Ground-state phase diagram of the Ising model on the 1/5-depleted square lattice

The infinite 1/5-depleted square lattice consists of the integer points (x, y) with x + 2y not divisible by 5, with metric R² = x² + y². Each site has a spin σ = ±1, and H = Σ J σᵢσⱼ, counting each pair once, with couplings labelled by symmetry class.

class | R² | example | pairs per site
1 | 1 | (1,0) to (2,0) | 1
1′ | 1 | (0,1) to (1,1) | 1/2
2′ | 2 | (1,0) to (2,1), ends share 2 class-1 neighbours | 1/2
3′ | 4 | (−1,0) to (1,0), no site at its midpoint | 1/2

Bound the ground-state energy per site, E₀, for all real J₁, J₁′, J₂′ and J₃′.

With spatial averages C = ⟨σᵢσⱼ⟩, the energy per site is E = J₁C₁ + (1/2)J₁′C₁′ + (1/2)J₂′C₂′ + (1/2)J₃′C₃′. An inequality that holds in every state of a small cluster can be averaged over all the cluster's symmetry images. That makes it a linear constraint on these moments in any configuration, periodic or not. Below, a, b, c, … are the values on a cluster's sites, in order, and brackets give the classes of their pairs.

On the right triangle a (1,0), b (2,0), c (1,1) [ab, ac in class 1; bc in 2′], ⟨(b+c−a)²⟩ = 3 − 4C₁ + 2C₂′ ≥ 1, as the sum is odd, so L₁ = 1 − 2C₁ + C₂′ ≥ 0.
On the sites of L₁, (a+b+c)² ≥ 1 gives L₂ = 1 + 2C₁ + C₂′ ≥ 0.
On the 5-site cluster a (1,0), b (1,1), c (0,1), d (−1,1), e (−1,0) [ab, cd in 1; bc, de in 1′; ea in 3′], one of a = b, b = c, c = d, d = e, e ≠ a must fail. Their failure rates obey 2(1 − C₁)/2 + 2(1 − C₁′)/2 + (1 + C₃′)/2 ≥ 1, or L₃ = 3 − 2C₁ − 2C₁′ + C₃′ ≥ 0.
On the sites of L₃, one of a = b, b ≠ c, c = d, d ≠ e, e ≠ a must fail. Their failure rates obey 2(1 − C₁)/2 + 2(1 + C₁′)/2 + (1 + C₃′)/2 ≥ 1, or L₄ = 3 − 2C₁ + 2C₁′ + C₃′ ≥ 0.
On a (−1,0), b (−1,1), c (0,1), d (1,1), e (1,0) [bc, de in 1; ab, cd in 1′; ea in 3′], one of a = b, b ≠ c, c = d, d ≠ e, e ≠ a must fail. Their failure rates obey 2(1 − C₁′)/2 + 2(1 + C₁)/2 + (1 + C₃′)/2 ≥ 1, or L₅ = 3 + 2C₁ − 2C₁′ + C₃′ ≥ 0.
On a (0,1), b (−1,1), c (−1,0), d (1,0), e (1,1) [ab, de in 1; bc, ea in 1′; cd in 3′], one of a ≠ b, b ≠ c, c ≠ d, d ≠ e, e ≠ a must fail. Their failure rates obey 2(1 + C₁)/2 + 2(1 + C₁′)/2 + (1 + C₃′)/2 ≥ 1, or L₆ = 3 + 2C₁ + 2C₁′ + C₃′ ≥ 0.

These, with the obvious 1 + C₁′ ≥ 0, 1 − C₁′ ≥ 0, 1 − C₂′ ≥ 0, 1 + C₃′ ≥ 0 and 1 − C₃′ ≥ 0, enclose a polytope with 12 vertices. As E is linear, its least value at a vertex bounds E₀ from below.

vertex | k with Lₖ = 0 | C₁ | C₁′ | C₂′ | C₃′ | E
I | 1, 3 | 1 | 1 | 1 | 1 | (2J₁ + J₁′ + J₂′ + J₃′)/2
II | 1, 2, 4, 6 | 0 | −1 | −1 | −1 | (−J₁′ − J₂′ − J₃′)/2
III | 2, 5 | −1 | 1 | 1 | 1 | (J₁′ + J₂′ + J₃′ − 2J₁)/2
IV | 1, 3, 4 | 1 | 0 | 1 | −1 | (2J₁ + J₂′ − J₃′)/2
V | 1, 4 | 1 | −1 | 1 | 1 | (2J₁ − J₁′ + J₂′ + J₃′)/2
VI | 1, 2, 3, 5 | 0 | 1 | −1 | −1 | (J₁′ − J₂′ − J₃′)/2
VII | 2, 5, 6 | −1 | 0 | 1 | −1 | (J₂′ − 2J₁ − J₃′)/2
VIII | 2, 6 | −1 | −1 | 1 | 1 | (J₂′ + J₃′ − 2J₁ − J₁′)/2
IX | 3, 5 | 0 | 1 | 1 | −1 | (J₁′ + J₂′ − J₃′)/2
X | 1, 2 | 0 | 1 | −1 | 1 | (J₁′ − J₂′ + J₃′)/2
XI | 4, 6 | 0 | −1 | 1 | −1 | (J₂′ − J₁′ − J₃′)/2
XII | 1, 2 | 0 | −1 | −1 | 1 | (J₃′ − J₁′ − J₂′)/2

Periodic structures realize these:
I: σ = +1 everywhere.
II: σ = −1 only where 2x − y ≡ 2, 4 mod 5 (4-site cell).
III: σ = −1 only where 2x − y ≡ 1, 4 mod 5 (4-site cell).
IV: σ = −1 only where 2x − y ≡ 1, 2, 3, 4 mod 10 (8-site cell).
V: σ = −1 only where 3x + y ≡ 1, 2, 8, 9 mod 10 (8-site cell).
VI: σ = −1 only where 3x + y ≡ 1, 2, 3, 4 mod 10 (8-site cell).
VII: σ = −1 only where 2x − y ≡ 1, 4, 7, 8 mod 10 (8-site cell).
VIII: σ = −1 only where x + y ≡ 0 mod 2 (8-site cell).
IX: σ = −1 only at (−1,0), (2,0), (3,0), (−1,1), (0,1), (1,1), (0,2), (0,3), with periods (4,−2), (2,4) (16-site cell).
X: σ = −1 only at (0,−1), (0,1), (1,1), (2,1), (0,2), (2,2), (0,3), (1,3), with periods (4,−2), (2,4) (16-site cell).
XI: σ = −1 only at (1,0), (3,0), (−1,1), (0,1), (2,1), (0,2), (1,3), (0,4), with periods (4,−2), (2,4) (16-site cell).
XII: σ = −1 only at (0,−1), (−1,0), (1,0), (2,0), (0,1), (0,2), (2,2), (0,4), with periods (4,−2), (2,4) (16-site cell).

As all 12 are realized, the bound is always exact. A realized vertex is a ground state wherever no adjacent vertex (in brackets) is lower, for example:
X: J₁ + J₂′ ≥ 0 (I), J₂′ ≥ J₁ (III), J₃′ ≤ 0 (VI), J₁′ ≤ 0 (XII).
XI: J₂′ ≤ 0 (II), 2J₁ + J₁′ ≥ 0 (IV), J₁ + J₃′ ≥ 0 (V), J₁′ ≥ 2J₁ (VII), J₃′ ≥ J₁ (VIII).
XII: J₃′ ≤ 0 (II), J₁ + J₂′ ≥ 0 (V), J₂′ ≥ J₁ (VIII), J₁′ ≥ 0 (X).

The last table starts from the box in which each moment has its own range, and admits the Lₖ by cluster size. It counts the region's vertices and those that a structure realizes. The searches whose results were kept took 0.3 s.

inequalities | vertices | realized | relative volume
none | 16 | 4 | 2.18
up to 3 sites | 12 | 8 | 1.09
up to 5 sites | 12 | 12 | 1.00